Rydberg blockade on a 16-site patch of the triangular lattice, at detuning Δ = −1

16 atoms sit on a triangular grid of spacing 1 (dots are empty):
 1   2   3   4   5
   6   7   8   9
10  11  12  13  14
   .  15  16   .
A radius of 1.3 blockades 32 pairs. No such pair may be doubly excited. In units of half the Rabi frequency, H = −Σ σˣᵢ − Δk on the allowed configurations, where k counts excited atoms and Δ = −1. Bound the lowest energy E₀.

Bounds, including those on Hψ/ψ, ⟨k⟩ and the cliques' levels, are rounded outwards (lower ones down, upper ones up). Widths come from the printed bounds.

Keeping the blockade only inside the cliques {1,2}, {3,7,8}, {4,5,9}, {6,10,11}, {12,15,16}, {13,14} enlarges the space, which can only lower the energy. Each clique is then a superatom whose drive grows as √size, with lowest level −(−1 + √(1 + 4×3))/2 > −1.303 and −(−1 + √(1 + 4×2))/2 = −1, so E₀ ≥ −4×1.303 − 2×1 = −7.212.

Off-diagonal elements are ≤ 0, so E₀ ≥ min Hψ/ψ for any ψ > 0 (Barta). The N(k) configurations with k excitations leave at most F(k) atoms free to be excited. Take ψ = 0.46ᵏ. Then Hψ/ψ (last column) is lowest for an excited set that leaves the most free:
k | N | such a set | its free atoms | F | −k/0.46 + k − 0.46F ≥
0 | 1 | {} | {1…16} | 16 | −7.36
1 | 16 | {1} | {3,4,5,7…16} | 13 | −7.16
2 | 88 | {1,10} | {3,4,5,7,8,9,12…16} | 11 | −7.41
3 | 208 | {1,5,10} | {3,7,8,12…16} | 8 | −7.21
4 | 219 | {1,5,10,14} | {3,7,8,12,15,16} | 6 | −7.46
5 | 100 | {1,3,5,10,14} | {12,15,16} | 3 | −7.25
6 | 17 | {1,3,5,10,12,14} | {} | 0 | −7.05
So this ψ gives E₀ ≥ −7.46. From above, ψ = 0.4ᵏ weights the rows by N×0.16ᵏ ≈ 1, 2.56, 2.25, 0.852, 0.144, 0.0105, 0.000285. The unrounded weights give ⟨k⟩ ≥ 1.503, so E₀ ≤ −(−1 + 2/0.4)⟨k⟩ ≤ −6.01.

Now let ψ be any function of k. Barta gives E₀ ≥ −7.3 if every ratio r(k) = ψ(k+1)/ψ(k) has F(k)r(k) ≤ 7.3 + k − k/r(k−1). Rounding each down:
  r(0) = 7.3/16 → 0.4562
  r(1) = (7.3 + 1 − 1/0.4562)/13 → 0.4698
  r(2) = (7.3 + 2 − 2/0.4698)/11 → 0.4584
  r(3) = (7.3 + 3 − 3/0.4584)/8 → 0.4694
  r(4) = (7.3 + 4 − 4/0.4694)/6 → 0.463
  r(5) = (7.3 + 5 − 5/0.463)/3 → 0.5002
and finally 7.3 + 6 − 6/0.5002 ≈ 1.3 ≥ 0. This is a tridiagonal eigenproblem with squared off-diagonals (k+1)F(k) = 16, 26, 33, 32, 30, 18. Rayleigh's upper bound replaces F(k) by its mean (k+1)N(k+1)/N(k), giving 16, 2²×88/16 ≈ 22.0, 3²×208/88 ≈ 21.3, 4²×219/208 ≈ 16.8, 5²×100/219 ≈ 11.4, 6²×17/100 ≈ 6.12.

Or each excited atom brings its own factor:
atoms | neighbours | factor | true occupation ≈
1, 5 | 1: {2,6} | 0.5 | 0.17
10, 14 | 10: {6,11} | 0.5 | 0.18
15, 16 | 15: {11,12,16} | 0.44 | 0.12
2, 4 | 2: {1,3,6,7} | 0.44 | 0.08
3 | 3: {2,4,7,8} | 0.4 | 0.10
6, 9 | 6: {1,2,7,10,11} | 0.33 | 0.05
11, 13 | 11: {6,7,10,12,15} | 0.44 | 0.06
7, 8 | 7: {2,3,6,8,11,12} | 0.44 | 0.07
12 | 12: {7,8,11,13,15,16} | 0.4 | 0.05
Of the 649 configurations, none is worse than the first of these three:
  {1,4,7,10,13,15} excited, none free: 6 − 2/0.5 − 4/0.44 ≥ −7.091
  {3,5,6,13,15} excited, none free: 5 − 1/0.4 − 1/0.5 − 1/0.33 − 2/0.44 ≥ −7.076
  {3,6,9,12} excited, none free: 4 − 2/0.4 − 2/0.33 ≥ −7.061
So E₀ ≥ −7.091, against −7.46 with one factor.

Barta's and Rayleigh's bounds, each optimized separately, with parameters counted after symmetry and widths relative to the 6.1364 that driving provably gains:
  ψ(k), from the two tridiagonal eigenvalues (6 parameters): [−7.2955, −6.0215], 21%
  a factor per excited atom (9 parameters): [−7.0143, −6.1269], 14%
  × a function of k (14 parameters): [−6.4825, −6.1294], 5.8%
  × a factor per free atom (21 parameters): [−6.1935, −6.1362], 0.93%
  × pair factors at distance 2 in the blockade graph (41 parameters, 0.2 s): [−6.1625, −6.1363], 0.43%
  eigenvector (all 649 configurations): [−6.1365, −6.1364]

Eigenvectors also give E₀ ≥ −5.7505 at Δ = −1.25 and −6.5661 at −0.75. By concavity in Δ, the ground state's ⟨k⟩ lies between 4(6.1364 − 5.7505) = 1.5436 and 4(6.5661 − 6.1364) = 1.7188.